A lower bound worked in full for AlF₂, (5e, 4o)

The model geometry is C2v, with these bond lengths in Å: each Al–F 1.66. Angle: F1–Al–F2 119°. H is the Coulomb Hamiltonian of 5 electrons in the 4 natural orbitals of a ²A₁ CASSCF/cc-pVDZ solution, with 13 inner orbitals (7 a₁, 1 b₁, 5 b₂) kept full.

Orbitals (C2v labels; main atomic weights; outer means beyond the valence shells):
1 (b₁): π(Al–F); F 2p 92%
2 (a₂): nonbonding π; F 2p 99%
3 (a₁): on Al; Al 3s 61%, Al 3p 31%
4 (b₁): partly outer F p

With E_pq = Σ_σ a†_pσ a_qσ, and leaving out the constant energy of the nuclei and inner orbitals, H = Σ h_pq E_pq + ½ Σ (pq|rs)(E_pq E_rs − δ_qr E_ps). The integrals below, rounded to whole millihartrees (mEh), define this finite model, whose lower bounds say nothing about the continuum. Those not related to them by permutation symmetry are zero.
h₁₁ = −2067, h₂₂ = −2075, h₃₃ = −1339, h₄₄ = −885, h₁₄ = 244
(11|11) = 497, (22|22) = 520, (33|33) = 402, (44|44) = 402, (11|22) = 508, (11|33) = 244, (11|44) = 432, (22|33) = 242, (22|44) = 439, (33|44) = 253
(12|12) = 322, (13|13) = 3, (14|14) = 92, (23|23) = 2, (24|24) = 97, (34|34) = 11
(11|14) = −119, (12|24) = −137, (13|34) = 3, (14|22) = −127, (14|33) = −1, (14|44) = −87

Enclose its lowest doublet energy E by a trial state and a certificate short enough to check.

Energy bounds are rounded outwards (lower ones down, upper ones up), and floors on eigenvalues and the certificate's constant are rounded down. Gaps come from the printed energies.

The determinant Φ with occupations |2210⟩ has E₀ = 2h₁₁ + 2h₂₂ + h₃₃ + (11|11) + (22|22) + 4(11|22) + 2(11|33) + 2(22|33) − 2(12|12) − (13|13) − (23|23) = −6251. These orthogonal functions have its spin:
E₄₂²Φ/2, with coupling to Φ (24|24) = 97, lies −2h₂₂ + 2h₄₄ − (22|22) + (44|44) − 4(11|22) + 4(11|44) − 2(22|33) + 2(33|44) + 2(12|12) − 2(14|14) + (23|23) − (34|34) = 2431 above it
E₄₁²Φ/2, with coupling to Φ (14|14) = 92, lies −2h₁₁ + 2h₄₄ − (11|11) + (44|44) − 4(11|22) − 2(11|33) + 4(22|44) + 2(33|44) + 2(12|12) + (13|13) − 2(24|24) − (34|34) = 2453 above it
On Φ and these, H − E₀ has the lower triangle [0; 97, 2431; 92, 322, 2453]. The coefficients 1, −0.04, −0.03 give E ≤ −6251 − 6.4099/1.0025 ≤ −6257.39. Full CI, which is numerically exact, gives E ≤ −6257.467, so the correlation energy E₀ − E is 6.467 mEh.

On 5 electrons, H is a sum over pairs of K = (h + h′)/4 + v, where h and h′ act on the pair's two electrons and v is their repulsion. A doublet has on average 4 singlet and 6 triplet pairs. Each costs at least K's lowest eigenvalue for its spin (the D condition). The normalized pair 11 has 2×(−2067)/4 + 497 = −536.5, and 12 has (−2067 − 2075)/4 + 508 ± 322. Here are K's blocks, as rounded lower triangles, each with a floor on its eigenvalues that was proved by exact elimination.
Singlet 11, 14, 22, 33, 44: [−536.5; −82.0, −214.0; 322.0, −193.7, −517.5; 3.0, 4.2, 2.0, −267.5; 92.0, −36.8, 97.0, 11.0, −40.5] ≥ −859.1
Singlet 12, 24: [−205.5; −203.0, −204.0] ≥ −407.8
Singlet 13, 34: [−604.5; 63.0, −292.0] ≥ −616.8
Singlet 23: −609.5
Triplet 12, 24: [−849.5; −71.0, −398.0] ≥ −860.5
Triplet 13, 34: [−610.5; −57.0, −314.0] ≥ −621.1
Triplet 14: −398.0
Triplet 23: −613.5
So E ≥ −4×859.1 − 6×860.5 = −8599.4, a gap of 36214% of the correlation energy.

Holes give the Q condition. The full shell has the Fock elements F₁₁ = −2067 + 497 + 2×508 − 322 + 2×244 − 3 + 2×432 − 92 = 381, F₂₂ = −2075 + 520 + 2×508 − 322 + 2×242 − 2 + 2×439 − 97 = 402, F₃₃ = −1339 + 402 + 2×244 − 3 + 2×242 − 2 + 2×253 − 11 = 525, F₄₄ = −885 + 402 + 2×432 − 92 + 2×439 − 97 + 2×253 − 11 = 1565 and F₁₄ = −84, and the energy tr(h + F) = −3493. Its 3 holes have −F for h and the same repulsion, and form 1.5 singlet and 1.5 triplet pairs.
Singlet 11, 14, 22, 33, 44: [116.0; −108.9, −449.0; 322.0, −193.7, 118.0; 3.0, 4.2, 2.0, −123.0; 92.0, −63.6, 97.0, 11.0, −1163.0] ≥ −1177.2
Singlet 12, 24: [438.5; −222.0, −447.5] ≥ −500.1
Singlet 13, 34: [−206.0; 44.0, −781.0] ≥ −784.4
Singlet 23: −219.5
Triplet 12, 24: [−205.5; −52.0, −641.5] ≥ −647.7
Triplet 13, 34: [−212.0; −38.0, −803.0] ≥ −805.5
Triplet 14: −633.0
Triplet 23: −223.5
So E ≥ −3493 − 1.5×1177.2 − 1.5×805.5 ≥ −6467.1, a gap of 3242%.

Subtracting squares first does better. Let γ_pq = ⟨E_pq⟩ and Γ_pq,rs = Σ_στ ⟨a†_pσ a†_qτ a_sτ a_rσ⟩ = Γ_qp,sr = Γ_rs,pq in a real state, so that ⟨H⟩ = Σ h_pq γ_pq + ½ Σ (pr|qs) Γ_pq,rs. ‖B‖² is ⟨B†B⟩ summed over any spin components, P†_pq = a†_p↑a†_q↓ + a†_q↑a†_p↓ (one term if p = q), T†_pq creates a normalized triplet pair, and σ_pq = a†_p σ a_q with Pauli's matrices.
s₁ = ‖P†₁₂ − 0.56P†₂₄‖² = 2.6272 − γ₁₁ − 1.3136γ₂₂ − 0.3136γ₄₄ + 1.12γ₁₄ + Γ₁₂,₁₂ + Γ₁₂,₂₁ + 0.3136Γ₂₄,₂₄ + 0.3136Γ₂₄,₄₂ − 1.12Γ₁₂,₂₄ − 1.12Γ₁₂,₄₂
s₂ = ‖P†₁₁ + 0.72P†₂₂ + 0.06P†₄₄‖² = 1.522 − γ₁₁ − 0.5184γ₂₂ − 0.0036γ₄₄ + 0.5Γ₁₁,₁₁ + 0.2592Γ₂₂,₂₂ + 0.0018Γ₄₄,₄₄ + 0.72Γ₁₁,₂₂ + 0.06Γ₁₁,₄₄ + 0.0432Γ₂₂,₄₄
s₃ = ‖P†₁₄ − 0.77P†₂₂ − 0.03P†₄₄‖² = 2.5938 − γ₁₁ − 0.5929γ₂₂ − 1.0009γ₄₄ + 0.06γ₁₄ + Γ₁₄,₁₄ + Γ₁₄,₄₁ + 0.29645Γ₂₂,₂₂ + 0.00045Γ₄₄,₄₄ − 1.54Γ₁₄,₂₂ − 0.06Γ₁₄,₄₄ + 0.0231Γ₂₂,₄₄
s₄ = ‖σ₄₄ + 0.31σ₁₁‖² = 0.2883γ₁₁ + 3γ₄₄ − 0.2883Γ₁₁,₁₁ − 0.62Γ₁₄,₁₄ − 1.24Γ₁₄,₄₁ − 3Γ₄₄,₄₄
s₅ = ‖P†₂₄ + 0.56P†₁₂‖² = 2.6272 − 0.3136γ₁₁ − 1.3136γ₂₂ − γ₄₄ − 1.12γ₁₄ + 0.3136Γ₁₂,₁₂ + 0.3136Γ₁₂,₂₁ + Γ₂₄,₂₄ + Γ₂₄,₄₂ + 1.12Γ₁₂,₂₄ + 1.12Γ₁₂,₄₂
s₆ = ‖P†₁₁ − 0.94P†₁₄ + 0.03P†₄₄‖² = 2.7681 − 1.8836γ₁₁ − 0.8845γ₄₄ + 1.9364γ₁₄ + 0.5Γ₁₁,₁₁ + 0.8836Γ₁₄,₁₄ + 0.8836Γ₁₄,₄₁ + 0.00045Γ₄₄,₄₄ − 1.88Γ₁₁,₁₄ + 0.03Γ₁₁,₄₄ − 0.0564Γ₁₄,₄₄
s₇ = ‖σ₁₁ − 0.31σ₄₄‖² = 3γ₁₁ + 0.2883γ₄₄ − 3Γ₁₁,₁₁ + 0.62Γ₁₄,₁₄ + 1.24Γ₁₄,₄₁ − 0.2883Γ₄₄,₄₄
s₈ = ‖T†₂₄ − 0.09T†₁₂‖² = 3.0243 − 0.01215γ₁₁ − 1.51215γ₂₂ − 1.5γ₄₄ − 0.27γ₁₄ + 0.00405Γ₁₂,₁₂ − 0.00405Γ₁₂,₂₁ + 0.5Γ₂₄,₂₄ − 0.5Γ₂₄,₄₂ − 0.09Γ₁₂,₂₄ + 0.09Γ₁₂,₄₂
s₉ = ‖P†₃₃ + 0.03P†₁₁‖² = 1.0009 − 0.0009γ₁₁ − γ₃₃ + 0.00045Γ₁₁,₁₁ + 0.5Γ₃₃,₃₃ + 0.03Γ₁₁,₃₃
s₁₀ = ‖T†₁₂ + 0.09T†₂₄‖² = 3.0243 − 1.5γ₁₁ − 1.51215γ₂₂ − 0.01215γ₄₄ + 0.27γ₁₄ + 0.5Γ₁₂,₁₂ − 0.5Γ₁₂,₂₁ + 0.00405Γ₂₄,₂₄ − 0.00405Γ₂₄,₄₂ + 0.09Γ₁₂,₂₄ − 0.09Γ₁₂,₄₂

In ⟨H⟩ − 300.8s₁ − 444s₂ − 173s₃ − 263.8s₄ − 69.7s₅ − 118s₆ − 16.8s₇ − 152s₈ − 78s₉ − 4s₁₀, these coefficients change:
constant: −2.6272×300.8 − 1.522×444 − 2.5938×173 − 2.6272×69.7 − 2.7681×118 − 3.0243×152 − 1.0009×78 − 3.0243×4 ≥ −2974.37
γ₁₁: −2067 + 300.8 + 444 + 173 − 0.2883×263.8 + 0.3136×69.7 + 1.8836×118 − 3×16.8 + 0.01215×152 + 0.0009×78 + 1.5×4 ≈ −1023.61
γ₂₂: −2075 + 1.3136×300.8 + 0.5184×444 + 0.5929×173 + 1.3136×69.7 + 1.51215×152 + 1.51215×4 ≈ −1019.67
γ₃₃: −1339 + 78 = −1261
γ₄₄: −885 + 0.3136×300.8 + 0.0036×444 + 1.0009×173 − 3×263.8 + 69.7 + 0.8845×118 − 0.2883×16.8 + 1.5×152 + 0.01215×4 ≈ −1010.04
γ₁₄: 488 − 1.12×300.8 − 0.06×173 + 1.12×69.7 − 1.9364×118 + 0.27×152 − 0.27×4 ≈ 30.25
Γ₁₁,₁₁: 248.5 − 0.5×444 + 0.2883×263.8 − 0.5×118 + 3×16.8 − 0.00045×78 ≈ 93.92
Γ₁₂,₁₂: 508 − 300.8 − 0.3136×69.7 − 0.00405×152 − 0.5×4 ≈ 182.73
Γ₁₂,₂₁: 322 − 300.8 − 0.3136×69.7 + 0.00405×152 + 0.5×4 ≈ 1.96
Γ₁₄,₁₄: 432 − 173 + 0.62×263.8 − 0.8836×118 − 0.62×16.8 ≈ 307.88
Γ₁₄,₄₁: 92 − 173 + 1.24×263.8 − 0.8836×118 − 1.24×16.8 ≈ 121.02
Γ₂₂,₂₂: 260 − 0.2592×444 − 0.29645×173 ≈ 93.63
Γ₂₄,₂₄: 439 − 0.3136×300.8 − 69.7 − 0.5×152 − 0.00405×4 ≈ 198.95
Γ₂₄,₄₂: 97 − 0.3136×300.8 − 69.7 + 0.5×152 + 0.00405×4 ≈ 8.99
Γ₃₃,₃₃: 201 − 0.5×78 = 162
Γ₄₄,₄₄: 201 − 0.0018×444 − 0.00045×173 + 3×263.8 − 0.00045×118 + 0.2883×16.8 ≈ 996.31
Γ₁₁,₁₄: −238 + 1.88×118 = −16.16
Γ₁₁,₂₂: 322 − 0.72×444 = 2.32
Γ₁₁,₃₃: 3 − 0.03×78 = 0.66
Γ₁₁,₄₄: 92 − 0.06×444 − 0.03×118 = 61.82
Γ₁₂,₂₄: −274 + 1.12×300.8 − 1.12×69.7 + 0.09×152 − 0.09×4 ≈ −1.85
Γ₁₂,₄₂: −254 + 1.12×300.8 − 1.12×69.7 − 0.09×152 + 0.09×4 ≈ −8.49
Γ₁₄,₂₂: −274 + 1.54×173 = −7.58
Γ₁₄,₄₄: −174 + 0.06×173 + 0.0564×118 ≈ −156.96
Γ₂₂,₄₄: 97 − 0.0432×444 − 0.0231×173 ≈ 73.82
Sharing each, unrounded, among its equal moments gives new integrals, and a new K.
Singlet 11, 14, 22, 33, 44: [−323.97; −6.08, −79.52; 2.32, −5.36, −322.58; 0.66, 4.24, 2.00, −306.50; 61.82, −105.64, 73.82, 11.00, 1487.61] ≥ −326.22
Singlet 12, 24: [−326.14; −1.39, −299.49] ≥ −326.22
Singlet 13, 34: [−324.15; 5.78, −303.76] ≥ −325.68
Singlet 23: at least −326.17
Triplet 12, 24: [−330.05; −0.46, −317.46] ≥ −330.08
Triplet 13, 34: [−330.15; 0.22, −325.76] ≥ −330.17
Triplet 14: at least −321.56
Triplet 23: at least −330.17
So E ≥ −2974.37 − 4×326.22 − 6×330.17 = −6260.27, a gap of 43%, and with the short trial state −6260.27 ≤ E ≤ −6257.39.

What each square buys, with the weights optimized afresh each time:
square | E ≥ with those up to it | E ≥ with all but it
s₁ | −7537 | −7089
s₂ | −6916 | −7033
s₃ | −6748 | −6377.2
s₄ | −6562 | −6337.9
s₅ | −6457.5 | −6295.1
s₆ | −6396.7 | −6412.7
s₇ | −6378.5 | −6364.9
s₈ | −6282.4 | −6378.5
s₉ | −6259.4 | −6282.4
s₁₀ | −6259.3 | −6259.4

A semidefinite program over all squares of aa, a†a† and a†a (DQG) certifies −6257.558 (a gap of 1.4%, in 0.02 s). Adding T1 and T2′, the sums of two squares of cubic operators whose three-electron terms cancel, gives −6257.468 (exact but for rounding).